A donor in a parabolic dot and a tilted magnetic field

The dot has frequency 2 along an axis at sin²θ = 0.36 to z, and 1 across it, and B = 1 lies along z. In effective atomic units and without spin, H = ½(p + A)² + 1.04x² + ½y² + 1.46z² + 1.44xz − 1/r, with A = (−½y, ½x, 0). Enclose E, the lowest level with odd parity under inversion, in the 3D continuum.

Bounds, including intermediate ones, are rounded outwards (lower ones down, upper ones up). Gaps and percentages come from the printed numbers.

Expanded, H = H₀ − 1/r with H₀ = ½p² + 1.165x² + 0.625y² + 1.46z² + 1.44xz + ½L_z. Its normal modes have Ω⁶ − 7Ω⁴ + 11.92Ω² − 4 = 0, or Ω = 0.6663, 1.400 and 2.144, with one quantum of 0.6663 for the odd parity. So its spectrum in the sector starts at E₀ ≈ 2.771.

By the diamagnetic inequality, 0.25(p + A)² − 1/r ≥ −0.5/0.5. The rest of H is at least 1.9819, so E ≥ 0.9819. Giving 0.125p² to the attraction puts its level n = 2 at −0.125/0.25. Then H₀ − 0.125p² has Ω⁶ − 5.375Ω⁴ + 6.83828125Ω² − 1.45277 = 0, or Ω = 0.51466, 1.2383 and 1.8912, with one quantum of 0.51466 for the odd parity, so it's at least 2.3367. Together, E ≥ 1.8367. From above, the trial function r e^(−λr) with nℓ, m = 2p, −1 has ⟨H⟩ = 0.5λ² − 0.5λ − 0.5 + 7.56/λ², and λ = 2.1 gives E ≤ 2.3693.

To prove E ≥ ε, show that H − ε has no negative eigenvalue. For a share t of the kinetic energy, write H − ε = [t(p² + λ²)/2 − 1/r] + W. The bracket is diagonal in the Sturmians, which are Coulomb functions with the common exponent λ and ⟨1/r⟩ = 1. Its entries are tλn − 1, with n = radial nodes + ℓ + 1, so only the first few are negative. If W ≥ 0, then W ≥ WP(PWP)⁻¹PW for any projector P (Aronszajn), and with P on a few Sturmians that leaves a finite matrix.

Now P takes all Sturmians with n ≤ N. The upper bound is Rayleigh–Ritz's in the same shells, with its own λ, and both are checked in interval arithmetic.
N | functions | λ | t | lower | upper | gap/binding | seconds, given λ
2 | 3 | 2.5 | 0.183 | 1.887 | 2.25 | 0.42 | 0.03
3 | 6 | 3.5 | 0.113 | 1.890 | 2.06 | 0.19 | 0.03
4 | 16 | 2.5 | 0.1812 | 1.8966 | 1.942 | 0.052 | 0.04
6 | 47 | 3 | 0.1411 | 1.89904 | 1.9036 | 0.0052 | 0.09
8 | 104 | 4 | 0.09028 | 1.899360 | 1.89970 | 3.9e-4 | 0.3
11 | 250 | 5 | 0.06164 | 1.899400 | 1.8994221 | 2.5e-5 | 1
14 | 511 | 5 | 0.06164 | 1.89941696 | 1.89941788 | 1.1e-6 | 7
With E₀ ≈ 2.771428828, the binding energy obeys 0.87201094 ≤ E₀ − E ≤ 0.87201187, and relative gaps use its lower end. The earlier lower bounds fall short of the best upper one by 105% (diamagnetic inequality) and 7.2% (shared kinetic energy).

Keeping only the lowest angular momenta, at N = 11 and the same λ, with t searched afresh:
max ℓ | its weight in ψ at N = 14 (uncertified) | lower | upper
1 | 0.9701 | 1.891 | 2.01
3 | 0.0289 | 1.89923 | 1.9051
5 | 9.3e-4 | 1.899381 | 1.89969
7 | 3.0e-5 | 1.899397 | 1.899433

The best Ritz function's moments (uncertified), with the first trial's in brackets, are ⟨1/r⟩ ≈ 0.917 (1.05), ⟨x²⟩ ≈ 0.606 (0.680), ⟨y²⟩ ≈ 0.782 (0.680), ⟨z²⟩ ≈ 0.379 (0.340), ⟨xz⟩ ≈ −0.233 (0) and ⟨L_z⟩ ≈ −0.934 (−1.00).

Other levels, bounded the same way:
sector | level | lower | upper | level − E ≥ | ≤
even ℓ | 1 | 0.61005 | 0.61016 | −1.28937 | −1.28925

Varying a factor on the confining frequencies:
factor | E₀ | binding at least | at most
0.3 | 0.9591 | 0.60259 | 0.60260
0.7 | 1.940 | 0.76092 | 0.76095
1 | 2.771 | 0.87201 | 0.87202
1.4 | 3.922 | 1.00584 | 1.00589